Band bottom of a hexagonal array of quantum dots with space group P6₁

A particle in the infinite continuum has H = −∇²/(4π²) + V. The cell is spanned by two unit vectors 120° apart and a perpendicular one of length 1.6. With centres in fractional coordinates, V = −8 in balls of radius 0.15 centred at (0.1, 1/2, 2/3), (0.4, 0.9, 1/3), (1/2, 0.4, 1/2), (1/2, 0.6, 0), (0.6, 0.1, 5/6) and (0.9, 1/2, 1/6); and V = 0 elsewhere. Bound its least energy E₀.

Bounds are rounded outwards (lower ones down, upper ones up), and each term in a sum's upper bound is rounded up. Percentage widths come from the printed numbers.

The balls fill f = 6×(4π/3)×0.15³/(1.6×√3/2) ≈ 0.061216 of the cell. So ⟨V⟩ ≈ −0.4897, its variance is σ² ≈ 3.678, and −8 ≤ E₀ ≤ −0.48. Wave vectors are listed in the reciprocal basis, so exp(2πi G·r) is periodic for integers G = (h, j, l), and |G|² = (4/3)[h² + hj + j² + (75/256)l²]. The ground state is periodic, and every wave but the constant has kinetic energy t = |G|² ≥ 0.390625. Temple's bound fails, since 0.390625 − 8 doesn't exceed ⟨V⟩. Capping all those t at 0.390625 lowers H to 0.390625 + V minus 0.390625 times the projector on the constant. So E is a lower bound if 0.390625 + V − E is positive, with harmonic mean at least 0.390625. At E = −7.64 that mean is 1/(0.061216/0.030625 + 0.938784/8.030625) ≈ 0.473.

The Fourier coefficients are V(G) = V f F S, where F = 3(sin x − x cos x)/x³ at x = 2π|G| × radius, and S is the mean of exp(−2πi G·r) over the centres. Let w sum |V(G)|² over a set of equivalent G, so that by Parseval the w total σ². Among the first shells, it vanishes for (0, 0, 1), (0, 0, 2) and (0, 0, 3). Off the constant, H ≥ t − 8, so by the Schur complement any E below −7.609375 with Σ w/(t − 8 − E) ≤ ⟨V⟩ − E is a lower bound. Try E = −7.61, with F and w calculated from unrounded values:

G | count | t | x | F | S | w | w/(t − 0.39) ≤
(1, 0, 0) | 6 | 4/3 | 1.09 | 0.886 | −0.333 | 0.126 | 0.134
(1, 0, 1) | 12 | 331/192 | 1.24 | 0.855 | 0.196i | 0.0808 | 0.061
(1, 0, 2) | 12 | 139/48 | 1.60 | 0.765 | −0.333 − 0.467i | 0.5550 | 0.222
(1, 1, 0) | 6 | 4 | 1.88 | 0.687 | −0.103 | 0.00720 | 0.002
(1, 1, 1) | 12 | 281/64 | 1.97 | 0.661 | −0.444 − 0.135i | 0.2708 | 0.068

The remaining 2.638, or 72% of σ², has t ≥ 931/192 and adds at most 0.592. The total, 1.079, is under ⟨V⟩ − E ≥ 7.120, so E₀ ≥ −7.61, which beats −7.64.

In real space, cut out a ball of radius 0.265 around each dot, with a free (Neumann) wall, which can only lower the energy. These don't overlap, and H ≥ 0 between them. At E = −3.09 the radial solution sin(qr)/r has q ≈ 13.92, no node, and u′/u ≈ −14.59 at r = 0.15. The outer solution, with decay rate 11.04 and no slope at the wall, has the lower value −14.65 there. Joined, they make a positive u with Hu ≥ Eu, so E₀ ≥ −3.09, which is better than −7.61.

Now keep all waves below t = Λ, and write [g] for a function's matrix in them. Schur's bound subtracts ([V²] − [V]²)/(Λ − 8 − E) from [V]. Capping the kinetic energy at Λ replaces [V] by [1/(Λ + V − E)]⁻¹ − Λ + E, since a positive g is at least [1/g]⁻¹. Either way, E is a lower bound if t plus that matrix has no eigenvalue below E.

waves | Λ | Ritz (upper) | Schur | capped | width/(⟨V⟩ − E₀) | time
1 | 0.391 | −0.48 | −8.10 | −7.64 | 328% | 3 ms
23 | 2.90 | −0.61 | −6.79 | −5.48 | 223% | 6 ms
43 | 4.39 | −0.94 | −6.15 | −4.53 | 165% | 11 ms
135 | 8.85 | −2.02 | −4.40 | −3.33 | 60% | 51 ms
391 | 52/3 | −2.60 | −3.03 | −2.90 | 14% | 0.7 s
989 | 31.1 | −2.67 | −2.81 | −2.80 | 6.0% | 8.4 s

So −2.80 ≤ E₀ ≤ −2.67. The table's percentages take ⟨V⟩ − E₀ as 2.1803. From 135 waves on, the width falls about as Λ^−1.8. The Ritz state has kinetic energy 2.9, and 69% of its weight in the balls, which fill 6.1%.

Second-order perturbation theory has Σw/t ≈ 0.095 + 0.047 + 0.192 + 0.002 + 0.062, plus at most 0.545. Its energy, in [−1.44, −0.88], is provably too high.

At other strengths:

V scaled by | ⟨V⟩ | capped, one wave | E₀ from 391 waves
−1 | 0.49 | 0.02 | [0.196, 0.210]
0.25 | −0.12 | −1.64 | [−0.186, −0.179]
1 | −0.49 | −7.64 | [−2.90, −2.60]
4 | −1.96 | −31.64 | [−25.2, −22.6]